Contact forces on a line: energy bounds for ABCD with masses 6 : 1 : 2 : 2

Particles on a continuous line, at zero total momentum, have H = Σpᵢ²/2mᵢ − Σgᵢⱼ δ(xᵢ − xⱼ), with ħ = 1, masses m_A = 6, m_B = 1, m_C = 2 and m_D = 2, and couplings g_AB = 2, g_AC = 3, g_AD = 0, g_BC = 2, g_BD = 1 and g_CD = 2. Bound the bottom E of the spectrum of ABCD, and test its stability.

Bounds given as decimals are rounded outwards (lower ones down, upper ones up), and decimal values of ε down. Percentages come from the printed numbers.

Pairs. If the kinetic energy is shared out as Σaᵢⱼpᵢⱼ², with pᵢⱼ conjugate to xᵢ − xⱼ, each attractive pair contributes at least −g²/4a. With μ the reduced mass, the naive a = 1/(6μ) drops the pairs' overall motion, and Hall and Post's a = (mᵢ + mⱼ)/(2μΣm) does not. Their optimized version also mixes spectators' momenta into each pᵢⱼ (particles are numbered alphabetically). Percentages are gaps to the best upper bound, relative to its size.
The attractive pairs AB, AC, BC, BD and CD get a = (7/36, 1/9, 1/4, 1/4, 1/6) and E ≥ −36/7 − 81/4 − 4 − 1 − 6 = −1019/28 (124%), or a = (49/132, 8/33, 9/44, 9/44, 2/11) and E ≥ −132/49 − 297/32 − 44/9 − 11/9 − 11/2 ≥ −23.59 (45%). With p₁₂ = (p₁ − p₂)/2 + (59/165)p₃ + (16/55)p₄, p₁₃ = (p₁ − p₃)/2 + (10/67)p₂ + (9/134)p₄, p₂₃ = (p₂ − p₃)/2 − (49/185)p₁ − (87/370)p₄, p₂₄ = (p₂ − p₄)/2 + (13/548)p₁ + (1/274)p₃ and p₃₄ = (p₃ − p₄)/2 + (111/374)p₁ + (89/374)p₂, the shares can be a = (0.3103, 0.2952, 0.3258, 0.1976, 0.3305), rounded down, and E ≥ −18.21 (12%).

Orderings. Cut space into the orderings of the particles, and split each contact's g into shares y and y′ for the two orderings that meet there. In one ordering, give the particles numbers u that step up by y from left to right. Completing the squares |∂ᵢΨ + 2mᵢuᵢΨ|², with Σmu shifted to 0, absorbs those shares and leaves the energy ε = −2[Σmu² − (Σmu)²/Σm], so E ≥ min ε. One choice is y = g/2. Another is Barta's, 2mᵢuᵢ = −∂ᵢ ln ψ for ψ = exp(−Σκᵢⱼ|xᵢ − xⱼ|) with κ = μg, and then ε is ψ's local energy. Mirror images are counted together.
Here κ = 12/7 (AB), 9/2 (AC), 0 (AD), 4/3 (BC), 2/3 (BD) and 2 (CD).
ordering | ε for y = g/2 | 2mu from ψ | its ε
ABCD | −32 | −87/14, −2/7, 23/6, 8/3 | −8.72
ABDC | −234/11 | −87/14, −2/7, −4/3, 47/6 | −19.05
ACBD | −368/11 | −87/14, 7/6, 50/21, 8/3 | −8.18
ACDB | −30 | −87/14, 7/6, 4/3, 26/7 | −10.91
ADBC | −80/11 | −87/14, −8/3, 22/21, 47/6 | −20.89
ADCB | −100/11 | −87/14, −8/3, 31/6, 26/7 | −18.57
BACD | −298/11 | −26/7, −39/14, 23/6, 8/3 | −13.00
BADC | −64/11 | −26/7, −39/14, −4/3, 47/6 | −23.33
BCAD | −16 | −26/7, −31/6, 87/14, 8/3 | −18.57
BDAC | −92/11 | −26/7, −4/3, −39/14, 47/6 | −23.33
CABD | −218/11 | −47/6, 39/14, 50/21, 8/3 | −20.60
CBAD | −148/11 | −47/6, −22/21, 87/14, 8/3 | −20.89
Halving is limited by ACBD, where u = (0, 3/2, 5/2, 3) and E ≥ −2[115/4 − (23/2)²/11] = −368/11 (106%). Barta's choice is limited by BADC, and gives E ≥ −23.33 (43%).

Best shares. Maximizing min ε, with y + y′ ≥ g at each contact, is a convex problem, whose solution is rounded here. The last column compares its multipliers with the orderings' probabilities in the best one-term trial state, each rounded so that they add up to 1.
ordering | y | ε | probability
ABCD | 0.6, 1.16, 0.19 | −16.63 | 0.057 / 0.076
ABDC | 0.63, −0.09, 1.81 | −16.58 | 0.040 / 0.036
ACBD | 1.28, 0.84, −0.27 | −16.47 | 0.073 / 0.096
ACDB | 1.2, 0.2, 1.27 | −16.60 | 0.081 / 0.090
ADBC | −0.18, 1.09, 1.28 | −16.56 | 0.035 / 0.030
ADCB | −0.19, 1.8, 0.72 | −16.52 | 0.065 / 0.061
BACD | 1.4, 1.39, 0.04 | −16.56 | 0.140 / 0.154
BADC | 1.37, −0.13, 1.96 | −16.47 | 0.089 / 0.073
BCAD | 0.72, 1.61, 0.19 | −16.52 | 0.138 / 0.130
BDAC | 1.31, 0.13, 1.8 | −16.52 | 0.107 / 0.092
CABD | 1.72, 1.1, −0.31 | −16.65 | 0.101 / 0.097
CBAD | 1.28, 0.9, 0.18 | −16.40 | 0.074 / 0.065
So E ≥ −16.65, and with six decimals in y, E ≥ −16.54 (1.7%, 0.1 s).

Upper bounds. The state exp(−Σ c × gap between neighbours) is continuous if each rate c depends only on the two groups that the gap separates, and an ordering then has weight Π1/c, as does its mirror image.
Barta's ψ has c = 87/14 (A|BCD), 26/7 (B|ACD), 47/6 (C|ABD), 8/3 (D|ABC), 13/2 (AB|CD), 106/21 (AC|BD) and 373/42 (AD|BC), and the weighted mean of its unrounded ε gives E ≤ −15.67. Rates (7.3, 3.6, 7.2, 3.4, 7.2, 5.7, 8.5) give −16.11, and a sum of six such terms gives −16.27 (6.3 s).

Result. The same method bounds the fragments, whose energies are the break-up thresholds. For the whole cluster, −16.54 ≤ E ≤ −16.27. The thresholds obey E(ABC) ≥ −12.12, E(ACD) ≥ −9.52, E(BD) + E(AC) ≥ −7.09 and E(BCD) ≥ −4.58, and the rest are no lower than the last, so ABCD is stable by at least 4.1.